A pseudospin-5/2 Bose gas with collision energies 0, 6, 7: bounds for all particle numbers

N bosons share the 6 states of a pseudospin f = 5/2, such as the lowest Landau level of a sphere with 5 vortices. With n_F the number of pairs of total spin F = 1, 3, 5,
H = 6 n₃ + 7 n₅.
Bound the ground-state energy E_N for every N, and the energy per pair e = lim 2E_N/N².

Bounds are rounded outwards (lower ones down, upper ones up).

The energy per pair is linear in the fractions x_F of pairs with each F, and any condensate bounds it from above. In one Zeeman state the x_F are squared Clebsch–Gordan coefficients, and the energies are about 7 for |5/2⟩, 6.556 for |3/2⟩ and 4.933 for |1/2⟩. The lowest has x = (9/35, 4/15, 10/21). Among all superpositions of two Zeeman states, the following have the two lowest interior minima. The state √p |5/2⟩ + √(1 − p) |−5/2⟩ has 7 p² + 7 (1 − p)² + (31/9) p(1 − p), which is 157/36 ≤ 4.362 at p = 1/2. The state √p |3/2⟩ + √(1 − p) |−1/2⟩ has (59/9) p² + (74/15) (1 − p)² + (112/15) p(1 − p), which is 12422/2715 ≤ 4.576 at p = 54/181. A search over all 6 amplitudes finds nothing below the best of these, so e ≤ 4.362, with x ≈ (0.357, 0.139, 0.504).

For k = 1, …, 5, the rank-k multipole's square, N + 2 Σ R_k(F) n_F with the 6j symbol R_k(F) = 6{5/2 5/2 F; 5/2 5/2 k}, isn't negative. So G_k = Σ R_k(F) x_F ≥ −1/(N − 1), which tends to 0. Minimizing over the x_F under such conditions bounds e from below. Start from e ≥ 0 at x₁ = 1, and each time impose the violated one that gains most.
1. G₁ = (−31 x₁ − 11 x₃ + 25 x₅)/35 is −31/35 there. Imposing G₁ ≥ 0 gives e ≥ 3.875, at x₁ = 25/56 and x₅ = 31/56. In its place, G₃ (which was −0.31) would give 2.731 and G₄ (which was −0.14) would give 1.440.
2. G₃ = (−66 x₁ + 79 x₃ + 25 x₅)/210 is −0.0744 there. Imposing G₃ ≥ 0 gives e ≥ 4.361, at x₁ = 5/14, x₃ = 5/36 and x₅ = 127/252. In its place, G₄ (which was −0.051) would give 4.205.
All 5 now hold. As Σ x_F = 1,
6 x₃ + 7 x₅ = 157/36 + (469/180) G₁ + (98/15) G₃,
so for every N, (157/36) N(N − 1) − (329/36) N ≤ 2E_N ≤ (157/36) N(N − 1).

The two sides meet: e = 157/36, against a mean of 17/3 over all pair states. So the condensate √(1/2) |5/2⟩ + √(1/2) |−5/2⟩ is a global minimum, and any other also has G₁ = G₃ = 0. Unrounded, the best condensate has G₁ = 0, G₂ ≈ 0.36, G₃ = 0, G₄ ≈ 0.024, G₅ ≈ 0.27.

At finite N, the bounds on E_N are:
N | ≥ (same certificate) | ≥ (linear program at this N) | ≤ (diagonalization) | ≤ (condensate)
9 | 115.8 | 119.8 | 135.5 | 157.0
12 | 233.0 | 233.0 | 255.7 | 287.9
16 | 450.2 | 450.2 | 480.5 | 523.4
24 | 1094.0 | 1094.0 | 1139.5 | 1203.7
40 | 3218.8 | 3218.8 | 3294.9 | 3401.7